Raising a lower bound for paired electrons, a few operators at a time: 8 electrons in 7 orbitals of silanethione with its Si–H4 bond stretched to 1.65 Å

Silanethione (H₂SSi, SMILES S=[SiH2]), with its Si–H4 bond stretched from 1.45 to 1.65 Å. Bond lengths in Å: S–Si 1.98; Si–H3 1.45. We keep 8 electrons in 7 localized RHF/6-31G* orbitals, and freeze the other 24. Filled in the mean field: 1 = σ(S–Si), 2 = σ(Si–H3), 3 = σ(Si–H4), 4 = p(S). Empty: 5 = σ*(S–Si), 6 = σ*(Si–H4), 7 = σ*(Si–H3).

We keep only the states in which every orbital is empty or holds a pair (seniority zero), so that each orbital is a pseudospin. Let b_p remove the pair from orbital p, and n_p = b_p†b_p. Operators on different orbitals commute, b_p b_p = 0 and b_p b_p† = 1 − n_p. Then H = Σ ε_p n_p + Σ_(p<q) [V_pq n_p n_q + K_pq (b_p†b_q + b_q†b_p)], where ε is the energy of a pair, V the repulsion of two pairs and K the exchange integral. It is defined by these rounded values, in millihartree, and any others are zero.
ε1 = −5640, ε2 = −4729, ε3 = −4505, ε4 = −4232, ε5 = −4032, ε6 = −3681, ε7 = −3612
V12 = 1045, V13 = 1007, V14 = 1518, V15 = 1589, V16 = 1117, V17 = 1151, V23 = 1061, V24 = 783, V25 = 1063, V26 = 1117, V27 = 1773, V34 = 761, V35 = 1019, V36 = 1668, V37 = 1102, V45 = 1353, V46 = 851, V47 = 872, V56 = 1088, V57 = 1120, V67 = 1145
K12 = 5, K13 = 5, K14 = 41, K15 = 82, K16 = 13, K17 = 14, K23 = 6, K24 = 3, K25 = 15, K26 = 18, K27 = 116, K34 = 4, K35 = 14, K36 = 119, K37 = 17, K45 = 18, K46 = 17, K47 = 16, K56 = 18, K57 = 20, K67 = 21

E₀ is the lowest energy of this H for 4 pairs. Leaving out states can only raise the energy, so a lower bound for this H is not one for the whole active space. ⟨H⟩ is linear in the moments, the expectation values of normal-ordered products. As H is real, we can take the state to be real, so that a product and its adjoint have the same moment. Minimizing ⟨H⟩ over all values of the moments that meet a chosen set of necessary conditions is a semidefinite program, and gives a lower bound (the moment or sum-of-squares hierarchy, or bootstrap).

The conditions that we impose are:
- Products of occupations have the moments of some probability distribution over determinants with 4 pairs. Any other moment has the box bounds ±0.5.
- The square O†O has ⟨O†O⟩ ≥ 0 for every real combination O of the operators in a chosen basis, so that their moment matrix ⟨A†B⟩ is positive semidefinite. The basis can hold products of b, b† and n on up to two orbitals. The matrix has a block for each change in the number of pairs: b (with nb), b† (with nb†), b†b (with 1, n and nn), bb and b†b†. A moment enters the program when it first appears in H or in a condition, so a larger basis can bring new unknowns. So we test a candidate on the known part of its matrix, leaving out the operators whose products with it are new moments.

This H is small enough to diagonalize, so we do that first. To make a trial state, we take the main kets of the exact lowest state, and optimize and round their amplitudes. This trial state, which we don't normalize, gives an upper bound. Its kets list the orbitals that hold a pair.
ψ = 200|1 2 3 4⟩ − 22|1 2 4 6⟩ − 17|1 3 4 7⟩ − 11|2 3 4 5⟩ − 4|1 2 3 5⟩ − 2|1 2 3 6⟩ − 2|1 3 4 6⟩ − 2|1 2 3 7⟩ − 2|1 2 4 7⟩ + 2|1 4 6 7⟩ − |1 3 4 5⟩ + |2 4 5 6⟩
Its energy is U ≈ −12959.225, and its correlation energy, counted from its first ket, is 28. The orbitals hold 1.99, 1.99, 1.98, 2.00, 0.01, 0.02 and 0.01 electrons. By the gap we mean U minus the lower bound, and by a gain or loss a rise or fall of the lower bound. We also use E₀ to judge our progress and decide when to stop.

We start with an empty basis. The bound is then −13513.

At each step we look for single operators or small groups that would rule out the current minimizer, and shortlist them, mainly by cheap estimates that use ψ. We try each candidate by solving again, and keep the one that raises the bound most per operator. Those that we show or work through are picked afterwards: the winner, and a sample that favours large gains and violations. Choices are made before rounding, and ties or very near ties are broken arbitrarily. Gains, losses and computed bounds follow from the rounded gaps, so a very small gain or loss shows as zero. Moments, matrix entries, weights and other diagnostics are each rounded from unrounded values, so they can disagree in the last digits, or show as zero when small. Numbers are computed in floating point unless they are called proved. Proved bounds are rounded outwards, and the windows between them come from the printed numbers, as do percentages. By the minimizer we mean the optimal moments, taken near their analytic centre if they aren't unique.

In tables, O combines the new operators, and perhaps some already in the basis, so that its square has a negative average at the minimizer.

Steps 1 to 4, showing only what we keep:
step | gap | add | O | ⟨O†O⟩ | in ψ | gain
1 | 554 | n3, b3†b6 | b3†b6 + 0.4 n3 | −0.24 | 0.083 | 106
2 | 448 | n2, b2†b7 | b2†b7 + 0.4 n2 | −0.24 | 0.10 | 106
3 | 342 | b1†, b4†, b5† | b1† + b4† + 0.6 b5† | −1.8 | 0.28 | 136
4 | 205.9 | b2†, b6†, b7† | b4† + 0.9 b2† + 0.6 b6† + 0.4 b7† | −2.2 | 0.43 | 105.8

The dual solution is a certificate: it writes ⟨H⟩ as the bound plus nonnegative terms, such as weighted squares. A term's slack is its value in ψ, so the slacks add up to the gap and show where the bound, or ψ, falls short. In a tight certificate, an operator's square can therefore have a large weight only if the operator nearly annihilates ψ. A certificate's split into squares isn't unique, so squares that we quote in different places can come from different splits.

Step 5. The gap is 100.1. We try 27 candidates, and show 10.
Slack in each block or other part of the certificate, leaving out any that rounds to zero: box bounds 49, determinants 1, b† 50.
(a) The minimizer has ⟨b2†b3⟩ = −0.5 (0.00 in ψ; coefficient 12 in ⟨H⟩, counting every term with this moment), ⟨n2⟩ = 0.99 and ⟨n2n3⟩ = 0.99. For O = b2† + n2b3†,
⟨O†O⟩ = [1 − ⟨n2⟩] + [⟨n2⟩ − ⟨n2n3⟩] + 2⟨b2†b3⟩ = 0.01 + 0.00 − 1.00 = −0.99, against 0.02 in ψ.
Adding n2b3† would bring in 4 new moments, and constrain ⟨b2†b3⟩, whose box-bound term has slack 6. It gains 6.1.
(b) The minimizer has ⟨b6†b7⟩ = −0.5 (0.00 in ψ; coefficient 42 in ⟨H⟩), ⟨n6⟩ = 0.01 and ⟨n7⟩ = 0.01. For O = b6 + b7,
⟨O†O⟩ = ⟨n6⟩ + ⟨n7⟩ + 2⟨b6†b7⟩ = 0.01 + 0.01 − 1.00 = −0.98, against 0.02 in ψ.
Adding b6 and b7 would constrain ⟨b6†b7⟩, whose box-bound term has slack 2. They gain 18.3.
(c) The minimizer has ⟨b3†b4⟩ = −0.5 (0.00 in ψ; coefficient 8 in ⟨H⟩), ⟨n3⟩ = 0.99 and ⟨n4⟩ = 1. For O = b3† + b4†,
⟨O†O⟩ = [1 − ⟨n3⟩] + [1 − ⟨n4⟩] + 2⟨b3†b4⟩ = 0.01 + 0.00 − 1.00 = −0.99, against 0.01 in ψ.
Adding b3† would constrain ⟨b3†b7⟩, ⟨b3†b5⟩, ⟨b2†b3⟩, ⟨b1†b3⟩ and ⟨b3†b4⟩, whose box-bound terms have slack 17 + 14 + 6 + 5 + 4 = 46. It gains 49.0.
Gains from other candidates: b2†b3 → 5.9; b3†b5 → 12.5; b3†b7 → 14.3; n5b6† → 14.5; n6b5† → 12.7; n5b7† → 15.2; n7b5† → 14.4.
We keep b3†. To see why b3† and b6† go together, note that b3†|1 2 4 6⟩ = b6†|1 2 3 4⟩. These kets have amplitudes −22 and 200 in ψ, so they cancel in b3† + 0.11 b6†. Its square averages to 0.00011 in ψ, against 0.012 for b3† alone. The new certificate has b3† in the square of b3† + 0.11 b6† + 0.015 b7† + …, with weight 1109, and its cross terms with b3† supply all of the coefficient 34 of ⟨b3†b7⟩ in ⟨H⟩.

Step 6. The gap is 51.1. We try 19 candidates, and show 10.
Terms with most slack, taking at most one from each block: the square of b6† + 0.99 b5† + 0.99 b7† + 0.62 b1† + … with weight 17 has 46.
The off-diagonal moments that lower the minimizer's energy most, relative to ψ, are ⟨b6†b7⟩ = −0.5 (0.00 in ψ; coefficient 42 in ⟨H⟩), ⟨b5†b7⟩ = −0.5 (0.00 in ψ; coefficient 40 in ⟨H⟩) and ⟨b5†b6⟩ = −0.49 (0.00 in ψ; coefficient 36 in ⟨H⟩).
The minimizer has ⟨b5†b7⟩ = −0.5 (0.00 in ψ; coefficient 40 in ⟨H⟩), ⟨n5⟩ = 0.00, ⟨n7⟩ = 0.01 and ⟨n5n7⟩ = 0.00. For O = b7†b5 + n7,
⟨O†O⟩ = [⟨n5⟩ − ⟨n5n7⟩] + ⟨n7⟩ + 2⟨b5†b7⟩ = 0.00 + 0.01 − 1.00 = −0.99, against 0.01 in ψ.
Adding b7†b5 and n7 would bring in 4 new moments. They gain 17.1, though neither helps alone.
Other candidates:
add | O | ⟨O†O⟩ | in ψ | gain
n5, b5†b7 | n5 + b5†b7 | −1.0 | 0.01 | 17.0
n6, b6†b7 | n6 + b6†b7 | −1.0 | 0.02 | 16.8
b5, b6, b7 | b5 + b6 + b7 | −3.0 | 0.03 | 49.2
b5, b7 | b5 + b7 | −1.0 | 0.01 | 17.0
n5b6† | n5b6† + 0.4 b5† | −0.23 | 0.16 | 13.3
n5b7† | n5b7† + 0.4 b5† | −0.24 | 0.16 | 15.1
n5b7†, n7b5† | n5b7† + n7b5† | −1.0 | 0.01 | 17.1
n7b5† | n7b5† + 0.4 b7† | −0.24 | 0.17 | 14.4
n6b7† | n6b7† + 0.4 b6† | −0.24 | 0.17 | 13.4
We keep b5, b6 and b7. The new certificate has b6 in the square of b7 + 0.88 b5 + 0.87 b6, with weight 20, and its cross terms with b6 supply 34 of the coefficient 42 of ⟨b6†b7⟩ in ⟨H⟩.

If a square averages to −v at the minimizer, forcing it up to zero should raise the bound by about kv²/2, where k is its stiffness. A new operator often gains more than that, since it allows other squares too. One extra solve gives the stiffness of every square: 1/k = gᵀ(∇²Φ)⁻¹g, where g is the gradient of that average with respect to the independent moments, and Φ = −μ Σ log det is the interior-point solver's barrier, summed over the blocks and scalar inequalities, at the central path's point with μ = gap/200. These estimates can be a poor guide, so we leave them out at steps where box bounds account for much of the gap, and out of a step's table, or its set of worked examples, if that has an estimate far above the gap.

Step 7. The gap is 1.947. We try 24 candidates, and show 10.
(a) The minimizer has ⟨b6†b7⟩ = −0.0076 (0.002 in ψ; coefficient 42 in ⟨H⟩), ⟨n3⟩ = 0.99, ⟨n6⟩ = 0.012, ⟨n7⟩ = 0.008, ⟨b3†b6⟩ = −0.109 and ⟨b3†b7⟩ = −0.014. For O = b6 + 0.7 b7 + 0.1 b3,
⟨O†O⟩ = ⟨n6⟩ + 0.49⟨n7⟩ + 0.01⟨n3⟩ + 1.4⟨b6†b7⟩ + 0.2⟨b3†b6⟩ + 0.14⟨b3†b7⟩ = 0.0120 + 0.0039 + 0.0099 − 0.0106 − 0.0218 − 0.0020 = −0.0086, against 0.0053 in ψ.
Adding b3 would give the enlarged matrix the lowest eigenvalue −0.0077, whose eigenvector's square has stiffness 22000, which suggests a gain of 0.65. It gains 0.282.
(b) The minimizer has ⟨n2n3⟩ = 0.988 (0.981 in ψ), ⟨n3⟩ = 0.988 and ⟨n3b2†b7⟩ = −0.086. For O = n3b2† + 0.1 b7†,
⟨O†O⟩ = [⟨n3⟩ − ⟨n2n3⟩] + 0.01[1 − ⟨n7⟩] + 0.2⟨n3b2†b7⟩ = 0.0000 + 0.0099 − 0.0172 = −0.0073, against 0.00050 in ψ.
Adding n3b2† would bring in 4 new moments, and give eigenvalue −0.012 and stiffness 5200, so we expect 0.37. It gains 0.244.
(c) For A = n3b1† and B = b3†,
⟨A†A⟩ = ⟨n3⟩ − ⟨n1n3⟩ = 0
⟨A†B⟩ = ⟨b1†b3⟩ = 0.0018, ⟨B†B⟩ = 1 − ⟨n3⟩ = 0.012
So O = A − 0.1B has ⟨O†O⟩ = −0.00024, against 0.0031 in ψ.
Adding n3b1† would bring in 5 new moments, and give eigenvalue −0.00026 and stiffness 160000, so we expect 0.005. It gains 0.012.
Gains from other candidates: b2†b3 and b7†b3 → 0.236; b7†b2 → 0.017; b2 → 0.226; b2 and n3b7 → 0.459; n6b5 → 0.010; n2b3† → 0.235; b2†b6† and b3†b7† → 0.205.
We keep b3. Note that b6|1 2 4 6⟩ = b3|1 2 3 4⟩. These kets have amplitudes −22 and 200 in ψ, so they cancel in b6 + 0.11 b3. Its square averages to 0.00021 in ψ, against 0.012 for b6 alone. The new certificate has b3 in the square of b6 + 0.71 b7 + 0.64 b5 + 0.12 b3, with weight 26.

Step 8. The gap is 1.665. We try 24 candidates, and show 9.
Slack by part: determinants 0.65, b 0.26, b† 0.76.
Terms with most slack: the square of b1† + 0.6 b4† + 0.45 b2† + 0.34 b3† + … with weight 706 has 0.55; 90⟨n2n3n4n5⟩ has 0.27; the square of b6 + 0.99 b5 + 0.98 b7 + 0.13 b3 with weight 18 has 0.25.
(a) The minimizer has ⟨b5†b7⟩ = −0.0059 (0.001 in ψ; coefficient 40 in ⟨H⟩), ⟨n5n7⟩ = 0.0049 (0.000 in ψ), ⟨n5⟩ = 0.0049 and ⟨n7⟩ = 0.0078. For O = b7 + 0.9 b5 − 0.8 n5b7,
⟨O†O⟩ = ⟨n7⟩ + 0.81⟨n5⟩ + 0.64⟨n5n7⟩ + 1.8⟨b5†b7⟩ − 1.6⟨n5n7⟩ = 0.0078 + 0.0040 + 0.0031 − 0.0106 − 0.0078 = −0.0035, against 0.011 in ψ.
Adding n5b7 would bring in the new moments ⟨n5b3†b7⟩ and ⟨n5b6†b7⟩, and give eigenvalue −0.0015 and stiffness 81000, so we expect 0.091. It gains 0.048.
(b) The minimizer has ⟨n3n7⟩ = 0 (0.007 in ψ), ⟨n2n3⟩ = 0.99 and ⟨n3b2†b7⟩ = −0.086. For O = b3b7 + 0.1 b2b3,
⟨O†O⟩ = ⟨n3n7⟩ + 0.01⟨n2n3⟩ + 0.2⟨n3b2†b7⟩ = 0.0000 + 0.0099 − 0.0172 = −0.0073, against 0.00035 in ψ.
Adding b2b3 and b3b7 would give eigenvalue −0.0074 and stiffness 14000, so we expect 0.38. They gain 0.229.
(c) The minimizer has ⟨n2⟩ = 0.99, ⟨b2†b5⟩ = −0.010 and ⟨b2†b7⟩ = −0.086. For O = b7 + 0.7 b5 + 0.1 b2,
⟨O†O⟩ = ⟨n7⟩ + 0.49⟨n5⟩ + 0.01⟨n2⟩ + 1.4⟨b5†b7⟩ + 0.2⟨b2†b7⟩ + 0.14⟨b2†b5⟩ = 0.0078 + 0.0024 + 0.0099 − 0.0083 − 0.0172 − 0.0014 = −0.0068, against 0.0023 in ψ.
Adding b2 would give eigenvalue −0.0053 and stiffness 72000, so we expect 1.0. It gains 0.251.
Gains from other candidates: b2†b3 and b7†b3 → 0.237; b3†b2 and b6†b7 → 0.213; b1 → 0.118; b2 and n3b7 → 0.482; n2b3† → 0.241; n3b2† → 0.244.
We keep b2. Note that b7|1 3 4 7⟩ = b2|1 2 3 4⟩. These kets have amplitudes −17 and 200 in ψ, so they cancel in b7 + 0.085 b2. Its square averages to 0.00022 in ψ, against 0.0074 for b7 alone. The new certificate has b2 in the square of b7 + 0.27 b6 + 0.18 b5 + 0.09 b2 + …, with weight 105.

Step 9. The gap is 1.414. We try 23 candidates, and show 8.
(a) The minimizer has ⟨n2n3⟩ = 0.988 (0.981 in ψ), ⟨n2⟩ = 0.992, ⟨n6⟩ = 0.01 and ⟨n2b3†b6⟩ = −0.107. For O = n2b3† + 0.1 b6†,
⟨O†O⟩ = [⟨n2⟩ − ⟨n2n3⟩] + 0.01[1 − ⟨n6⟩] + 0.2⟨n2b3†b6⟩ = 0.0040 + 0.0099 − 0.0214 = −0.0075, against 0.00027 in ψ.
Adding n2b3† would bring in 4 new moments, and give eigenvalue −0.011 and stiffness 6200, so we expect 0.38. It gains 0.234.
(b) The minimizer has ⟨n2n6⟩ = 0.004 (0.012 in ψ) and ⟨n3⟩ = 0.99. For O = n2b6 + 0.1 b3,
⟨O†O⟩ = ⟨n2n6⟩ + 0.01⟨n3⟩ + 0.2⟨n2b3†b6⟩ = 0.0040 + 0.0099 − 0.0214 = −0.0075, against 0.00027 in ψ.
Adding n2b6 would bring in the new moments ⟨n2b5†b6⟩ and ⟨n2b6†b7⟩, and give eigenvalue −0.011 and stiffness 6100, so we expect 0.37. It gains 0.221.
(c) The minimizer has ⟨n2n3⟩ = 0.9881 (0.981 in ψ), ⟨n3⟩ = 0.9881, ⟨n7⟩ = 0.01 and ⟨n3b2†b7⟩ = −0.084. For O = n3b2† + 0.1 b7†,
⟨O†O⟩ = [⟨n3⟩ − ⟨n2n3⟩] + 0.01[1 − ⟨n7⟩] + 0.2⟨n3b2†b7⟩ = 0.0000 + 0.0099 − 0.0168 = −0.0069, against 0.00050 in ψ.
Adding n3b2† would bring in 4 new moments, and give eigenvalue −0.012 and stiffness 6400, so we expect 0.46. It gains 0.241.
Gains from other candidates: b2†b3 and b7†b3 → 0.234; b3†b2 and b6†b7 → 0.210; n3b7 → 0.231; n3b4† → 0.021; b2b3 and b3b7 → 0.228.
We keep n3b2†. Note that n3b2†|1 3 4 7⟩ = b7†|1 2 3 4⟩. These kets have amplitudes −17 and 200 in ψ, so they cancel in n3b2† + 0.085 b7†. Its square averages to 0.00023 in ψ, against 0.0072 for n3b2† alone. The new certificate has n3b2† in the square of b2† + 0.82 n3b2† − 0.22 b3† + 0.15 b7†, with weight 23.

Step 10. The gap is 1.173. We try 30 candidates, and show 8.
Off the diagonal, the energy is lowered most by ⟨b1†b5⟩ = −0.0567 (−0.0543 in ψ; coefficient 164 in ⟨H⟩), ⟨b4†b6⟩ = −0.021 (−0.010 in ψ; coefficient 34 in ⟨H⟩), ⟨b4†b7⟩ = −0.020 (−0.010 in ψ; coefficient 32 in ⟨H⟩) and ⟨b3†b5⟩ = −0.011 (0.000 in ψ; coefficient 28 in ⟨H⟩).
add | lowest eigenvector of the enlarged matrix | eigenvalue −v | eigenvector's square in ψ | k | kv²/2 | gain
b3†b2 | 0.9 b3†b6 − 0.2 b3†b2 + 0.1 n3 − 0.1 b2†b7 + … | −0.00041 | 0.00062 | 59000 | 0.005 | 0.004
b6†b2, n3n6 | n3n6 + 0.05 b3†b6 + 0.015 b6†b2 + … | −0.00022 | 0.00012 | 1800000 | 0.044 | 0.061
n3n7 | 0.9 b2†b7 + 0.3 n2 − 0.2 n3 + 0.2 n3n7 | −0.00014 | 0.00036 | 250000 | 0.002 | 0.002
b4 | 0.7 b6 + 0.7 b7 + 0.3 b5 + 0.03 b4 + … | −0.0010 | 0.00052 | 300000 | 0.15 | 0.147
n3b2 | 0.7 b5 + 0.5 b2 − 0.5 n3b2 + 0.1 b7 + … | −0.010 | 0.0046 | 380 | 0.019 | 0.019
n6b2†, n3b6† | 0.5 n6b2† + 0.5 n3b6† − 0.5 b6† + 0.3 b2† + … | −0.0020 | 0.00023 | 19000 | 0.038 | 0.063
n3b5† | 0.7 b2† + 0.5 b5† − 0.5 n3b5† − 0.3 n3b2† + … | −0.010 | 0.0039 | 450 | 0.023 | 0.009
b2b3, b3b6 | b3b6 + 0.015 b2b3 | −0.00021 | 0.00012 | 1900000 | 0.042 | 0.061
We keep b4.

Step 11. The gap is 1.026. We try 29 candidates, and show 9.
Slack by part: determinants 0.38, b†b 0.01, b 0.04, b† 0.60.
Terms with most slack: the square of b1† + 0.51 b3† + 0.44 b2† + 0.25 b4† + … with weight 778 has 0.35; 49⟨n2n3n4n5⟩ has 0.14.
add | eigenvector | −v | in ψ | k | kv²/2 | gain
b3†b2, b6†b2 | 0.7 b3†b2 − 0.7 b3†b6 − 0.09 n3 + 0.08 b6†b2 + … | −0.0034 | 0.00005 | 9200 | 0.053 | 0.017
b7†b2 | 0.9 b2†b7 + 0.3 n2 − 0.2 n3 − 0.016 b7†b2 | −0.00017 | 0.00045 | 160000 | 0.002 | 0.003
n2n3 | 0.9 b2†b7 + 0.3 n2 − 0.2 n2n3 + … | −0.00018 | 0.00046 | 150000 | 0.002 | 0.003
n3n7 | 0.9 b2†b7 + 0.3 n2 − 0.2 n3 + 0.2 n3n7 | −0.00017 | 0.00045 | 170000 | 0.002 | 0.003
b1 | 0.6 b5 + 0.6 b7 + 0.5 b6 + 0.05 b1 + … | −0.00091 | 0.00032 | 160000 | 0.066 | 0.073
n3b2 | 0.7 b5 + 0.5 b2 − 0.5 n3b2 − 0.1 b6 + … | −0.012 | 0.0044 | 380 | 0.027 | 0.028
n3b5† | 0.7 b2† + 0.5 b5† − 0.5 n3b5† − 0.3 n3b2† + … | −0.011 | 0.0041 | 440 | 0.027 | 0.013
n3b6† | 0.5 b6† − 0.5 n3b6† − 0.5 b2† + 0.4 n3b2† + … | −0.0017 | 0.00018 | 35000 | 0.051 | 0.016
b2†b3†, b3†b6† | 0.7 b3†b6† − 0.7 b2†b3† | −0.0032 | 0.00020 | 11000 | 0.056 | 0.016
We keep b1.

Step 12. The gap is 0.953. We try 29 candidates, and show 11.
(a) The minimizer has ⟨n2n6⟩ = 0.0114 (0.0119 in ψ) and ⟨n3b2†b6⟩ = −0.016 (−0.010 in ψ; coefficient 0 in ⟨H⟩). For A = n6b2†, B = n3b2†, C = b2† and D = b6†,
⟨A†A⟩ = ⟨n6⟩ − ⟨n2n6⟩ = 0.00060
⟨A†B⟩ = ⟨n3n6⟩ − ⟨n2n3n6⟩ = 0, ⟨B†B⟩ = ⟨n3⟩ − ⟨n2n3⟩ = 0.00690
⟨A†C⟩ = ⟨n6⟩ − ⟨n2n6⟩ = 0.000595, ⟨B†C⟩ = ⟨n3⟩ − ⟨n2n3⟩ = 0.006902, ⟨C†C⟩ = 1 − ⟨n2⟩ = 0.00750
⟨A†D⟩ = ⟨b2†b6⟩ = −0.0122, ⟨B†D⟩ = ⟨n3b2†b6⟩ = −0.0159, ⟨C†D⟩ = ⟨b2†b6⟩ = −0.0122, ⟨D†D⟩ = 1 − ⟨n6⟩ = 0.99
So O = A + 0.9B − 0.8C + 0.02D has ⟨O†O⟩ = −0.00018, against 0.00016 in ψ.
Adding n6b2† would bring in 5 new moments, and give eigenvalue −0.000094 and stiffness 11000000, so we expect 0.049. It gains 0.052.
(b) The minimizer has ⟨n3b2†b7⟩ = −0.0807 (−0.0831 in ψ; coefficient 0 in ⟨H⟩). For A = b2†, B = b7† and C = n3b7†,
⟨A†A⟩ = 1 − ⟨n2⟩ = 0.00750
⟨A†B⟩ = ⟨b2†b7⟩ = −0.08421, ⟨B†B⟩ = 1 − ⟨n7⟩ = 0.9925
⟨A†C⟩ = ⟨n3b2†b7⟩ = −0.08071, ⟨B†C⟩ = ⟨n3⟩ − ⟨n3n7⟩ = 0.9811, ⟨C†C⟩ = ⟨n3⟩ − ⟨n3n7⟩ = 0.9811
So O = A + 0.3B − 0.22C has ⟨O†O⟩ = −0.00021, against 0.00069 in ψ.
Adding n3b7† would bring in 4 new moments, and give eigenvalue −0.00037 and stiffness 140000, so we expect 0.010. It gains 0.007.
Gains from other candidates: b3†b2 and b6†b2 → 0.017; n4n7 → 0.002; n3b2 → 0.033; n3b6 → 0.052; n7b5 → 0.004; n2b1† → 0.015; n3b5† → 0.014; n3b6† → 0.017; b2†b3† and b3†b6† → 0.017.
We keep n6b2†.

Step 13. The gap is 0.901. We try 31 candidates, and show 9.
(a) The minimizer has ⟨b2†b3⟩ = 0.0023 (0.0019 in ψ; coefficient 12 in ⟨H⟩). For A = b3†, B = n6b3† and C = n3b2†,
⟨A†A⟩ = 1 − ⟨n3⟩ = 0.01191
⟨A†B⟩ = ⟨n6⟩ − ⟨n3n6⟩ = 0.01191, ⟨B†B⟩ = ⟨n6⟩ − ⟨n3n6⟩ = 0.01191
⟨A†C⟩ = ⟨b2†b3⟩ = 0.00229, ⟨B†C⟩ = ⟨n6b2†b3⟩ = 0.00109, ⟨C†C⟩ = ⟨n3⟩ − ⟨n2n3⟩ = 0.0073
So O = A − B − 0.2C has ⟨O†O⟩ = −0.00019, against 0.000053 in ψ.
Adding n6b3† would bring in 4 new moments, and give eigenvalue −0.00012 and stiffness 3200000, so we expect 0.023. It gains 0.045.
(b) The minimizer has ⟨b2†b3⟩ = 0.0023 (0.0019 in ψ; coefficient 12 in ⟨H⟩). For A = b3†b6† and B = b2†b6†,
⟨A†A⟩ = 1 − ⟨n3⟩ − ⟨n6⟩ + ⟨n3n6⟩ = 0
⟨A†B⟩ = ⟨b2†b3⟩ − ⟨n6b2†b3⟩ = 0.00120, ⟨B†B⟩ = 1 − ⟨n2⟩ − ⟨n6⟩ + ⟨n2n6⟩ = 0.0072
So O = A − 0.2B has ⟨O†O⟩ = −0.00019, against 0.000049 in ψ.
Adding b2†b6† and b3†b6† would give eigenvalue −0.00020 and stiffness 1900000, so we expect 0.038. They gain 0.043.
Gains from other candidates: b2†b5 → 0.001; b3†b2 and b3†b7 → 0.012; b4†b2 → 0.006; n7 → 0.003; n4b6 → 0.003; n6b2 → 0.012; n6b5† → 0.001.
We keep n6b3†.

Steps 14 and 15, showing only what we keep:
step | gap | add | O | ⟨O†O⟩ | in ψ | gain
14 | 0.856 | n6b3 | n6b3 + 0.9 b5 | −0.023 | 0.0029 | 0.161
15 | 0.695 | n6b2 | b7 − 0.5 b5 + 0.5 n6b2 + 0.07 b2 | −0.0035 | 0.0038 | 0.019

Step 16. The gap is 0.676. We try 46 candidates, and show 6.
Slack by part: determinants 0.25, b 0.09, b† 0.34.
Terms with most slack: the square of b1† − 0.36 n6b3† + 0.33 b2† + 0.28 b4† + … with weight 1004 has 0.17; 49⟨n2n3n4n5⟩ has 0.14.
Off the diagonal, the energy is lowered most by ⟨b1†b5⟩ = −0.0564 (−0.0543 in ψ; coefficient 164 in ⟨H⟩), ⟨b1†b7⟩ = −0.007 (0.000 in ψ; coefficient 28 in ⟨H⟩) and ⟨b2†b5⟩ = −0.012 (−0.005 in ψ; coefficient 30 in ⟨H⟩).
Gains from some candidates: b1†b2, n1n3 and n2n6 → 0.002; n1b5 → 0.004; n6b7 → 0.008; n5b1† → 0.004; n2b4† → 0.004; b2†b3†, b2†b6† and b3†b7† → 0.001.
A larger group can help where its members can't. So when progress is slow, we may also add many of a block's operators at once, and repeatedly drop those that the certificate needs least. Of the groups along the way that are small enough for one step (never over 14) and keep over 15% of the gain that the pruning starts with, we take the one that gains most per operator. Blocks that lack fewer than four operators are left out. A dash means that the operators added gain too little to be worth pruning, or that pruning left no such group. In block b†b the pruning starts from only 40 of the missing operators.
block | missing operators | gain from all | group left by pruning | its gain | per operator
b†b | 67 | 0.346 | 1, b4†b2, b4†b3, b4†b7, n6, b7†b2, n7 | 0.071 | 0.010
b | 40 | 0.345 | n1b5, n1b7, n4b1, n4b2, n4b3, n4b5, n4b6, n4b7, n5b7, n6b7 | 0.104 | 0.010
b† | 39 | 0.346 | n2b5†, n5b2†, n2b6†, n2b7†, n7b2†, n3b5†, n3b6†, n3b7†, n5b6†, n6b5†, n5b7†, n7b5†, n6b7†, n7b6† | 0.239 | 0.017
bb | 21 | 0.000 | – | – | –
b†b† | 21 | 0.005 | – | – | –
We keep n2b5†, n5b2†, n2b6†, n2b7†, n7b2†, n3b5†, n3b6†, n3b7†, n5b6†, n6b5†, n5b7†, n7b5†, n6b7† and n7b6†.

With 37 operators added, the bound is −12959.662 and the gap is 0.437. We stop here, because little is left to gain in this way.

Gains from completing one block: b†b → 0.107; b → 0.107; b† → 0.107; bb → 0.093; b†b† → 0.103.
Putting every allowed operator into the basis would leave a gap of 0.330.

The sum-of-squares certificate for the conditions that we chose, rounded to rational numbers and verified in exact arithmetic, proves E₀ ≥ −12959.663. These are some of its main squares:
weight | operator | slack
2432 | b2† − 0.47 n5b2† − 0.45 n7b2† − 0.29 n6b2† + … | 0.008
1570 | n5b2† − 0.34 n7b2† − 0.31 b7† + 0.29 n2b7† + … | 0.026
1473 | b6† − 0.84 n3b6† − 0.35 n6b3† + 0.31 b3† + … | 0.077
852 | n6b3† − 0.27 b3† + 0.11 n3b6† − 0.04 n7b2† + … | 0.010
653 | b7 + 0.1 b6 + 0.09 b2 + 0.04 b5 + … | 0.048
378 | b6 + 0.25 b5 − 0.22 n6b3 + 0.11 b3 + … | 0.013
Note that n3b6†|1 2 3 4⟩ = b6†|1 2 3 4⟩. So this ket of ψ is annihilated by n3b6† − b6†. Its square averages to less than 0.001 in ψ, against 1.0 for n3b6† alone.

With the trial state, we have proved −12959.663 ≤ E₀ ≤ −12959.225, a window of 0.438, or 1.6% of ψ's correlation energy. Our earlier diagonalization gave E₀ ≈ −12959.555, so the lower bound is off by 0.108 and the upper by 0.330.